A one-dimensional cluster A₃B₂ with contact forces

The real line holds three bosons A of mass 1 and two bosons B of mass 1. H = Σpᵢ²/2mᵢ + Σgᵢⱼδ(xᵢ − xⱼ) over ten pairs (ħ = 1), where g(AA) = −1, g(AB) = −1 and g(BB) = −3. Is A₃B₂ stable, and where is the bottom E of its spectrum?

Decimal bounds, including those on the margin of stability, are rounded outwards (lower ones down, upper ones up). Percentages come from the printed bounds.

A pair of reduced mass μ has the cusp exp(−κ|x|), with κ = −μg: κ(AA) = 1 × 1/2 = 1/2, κ(AB) = 1 × 1/2 = 1/2 and κ(BB) = 3 × 1/2 = 3/2. So A₂ is bound at −½ × 1/2 × 1 = −1/4, AB is bound at −½ × 1/2 × 1 = −1/4 and B₂ is bound at −½ × 3/2 × 3 = −9/4.

Hall–Post: the internal kinetic energy is the sum of the pairs' relative ones with weights (mᵢ + mⱼ)/5, and each weight divides that pair's energy. That gives E ≥ −3 × (1/4)/(2/5) − 6 × (1/4)/(2/5) − (9/4)/(2/5) = −45/4 = −11.2500.

Barta: E is at least the least Hψ/ψ of any positive ψ. The product ψ of the ten cusps cancels every δ, and decays in each gap at the rate a = Σκ of the pairs spanning it. With vᵢ = −∂ᵢ ln ψ/mᵢ, the six orderings up to reflection have
ordering | a | v | Hψ/ψ = −Σ½mv² | probability
AAABB | 2, 3, 3, 3 | −2, −1, 0, 0, 3 | −2 − 1/2 − 9/2 = −7 | 64/259
AABAB | 2, 3, 4, 3 | −2, −1, −1, 1, 3 | −2 − 1/2 − 1/2 − 1/2 − 9/2 = −8 | 48/259
AABBA | 2, 3, 4, 2 | −2, −1, −1, 2, 2 | −2 − 1/2 − 1/2 − 2 − 2 = −7 | 72/259
ABAAB | 2, 4, 4, 3 | −2, −2, 0, 1, 3 | −2 − 2 − 1/2 − 9/2 = −9 | 36/259
ABABA | 2, 4, 4, 2 | −2, −2, 0, 2, 2 | −2 − 2 − 2 − 2 = −8 | 27/259
BAAAB | 3, 4, 4, 3 | −3, −1, 0, 1, 3 | −9/2 − 1/2 − 1/2 − 9/2 = −10 | 12/259
The least value, in BAAAB, proves E ≥ −10. The probabilities go as 1/Πa, halved for ABABA and BAAAB with no separate mirror image, and averaging gives E ≤ −1996/259 ≤ −7.7065.

The v need not be a gradient. Squaring ∂ᵢ + mᵢvᵢ proves E ≥ −max Σ½mv² whenever the separation speeds of two neighbours, before and after their exchange, add up to at least −2g: 2 for AA, 2 for AB and 6 for BB. The optimum rounds to this, with v reversed and negated in mirror images.
ordering | v | Σ½mv²
AAABB | −2.1, −1.1, −0.1, 0.14, 3.14 | 7.7546
AABAB | −2.09, −1.09, −0.75, 1.01, 2.9 | 7.7744
AABBA | −2.12, −1.12, −0.95, 2.05, 2.16 | 7.7597
ABAAB | −2.06, −1.66, 0, 1, 2.74 | 7.7534
ABABA | −2.09, −1.83, 0, 1.83, 2.09 | 7.717
BAAAB | −2.6, −1, 0, 1, 2.6 | 7.76
In AABBA, for instance, AA has 2 × 1 = 2, AB has 0.17 + 1.83 = 2 with ABABA, BB has 2 × 3 = 6 and BA has 0.11 + 1.89 = 2 with AABAB. Hence E ≥ −7.7744.

For an upper bound, let the rate in a gap depend freely on the two groups that it separates: a = 2.1 for A–A₂B₂, 2.9 for B–A₃B, 3.1 for A₂–AB₂, 4 for AB–A₂B and 3.2 for B₂–A₃.
ordering | probability | v | Σ½mv² | contacts Σga
AAABB | 0.2394 | −2.1, −1, −0.1, 0.3, 2.9 | 6.960 | −2.1 − 3.1 − 3.2 − 8.7 = −17.1
AABAB | 0.1915 | −2.1, −1, −0.9, 1.1, 2.9 | 7.920 | −2.1 − 3.1 − 4 − 2.9 = −12.1
AABBA | 0.2645 | −2.1, −1, −0.9, 1.9, 2.1 | 7.120 | −2.1 − 3.1 − 12 − 2.1 = −19.3
ABAAB | 0.1484 | −2.1, −1.9, 0, 1.1, 2.9 | 8.820 | −2.1 − 4 − 4 − 2.9 = −13
ABABA | 0.1025 | −2.1, −1.9, 0, 1.9, 2.1 | 8.020 | −2.1 − 4 − 4 − 2.1 = −12.2
BAAAB | 0.0537 | −2.9, −1.1, 0, 1.1, 2.9 | 9.620 | −2.9 − 4 − 4 − 2.9 = −13.8
The unrounded entries give E ≤ −7.7224, and sums of 3, 8 and 24 such functions, with identical particles told apart and then symmetrized, give −7.7324, −7.7402 and −7.7411 (3.6 s).

Against E ≤ −7.7411, relative gaps are 45% for Hall–Post, 29% for Barta and 0.19% for the unrounded v, whose bound is −7.7559 (20 ms). Uncertified, the optimum's multipliers (and the trial state) give probability 0.255 (0.264) to AABBA, 0.226 (0.230) to AAABB and 0.190 (0.187) to AABAB, the trial state's three likeliest orderings, while ⟨δ⟩ is 1.06 (1.07) for AA, 1.16 (1.16) for AB and 1.78 (1.77) for BB.

The same bound on the fragments gives thresholds of at least −4.9764 for A + A₂B₂, at least −3.4698 for A₂ + AB₂, −13/4 for B₂ + A₃, −5/2 for B + A₃B and −5/4 for AB + A₂B. So A₃B₂ is stable, by at least 2.7647, or about 36% of |E|.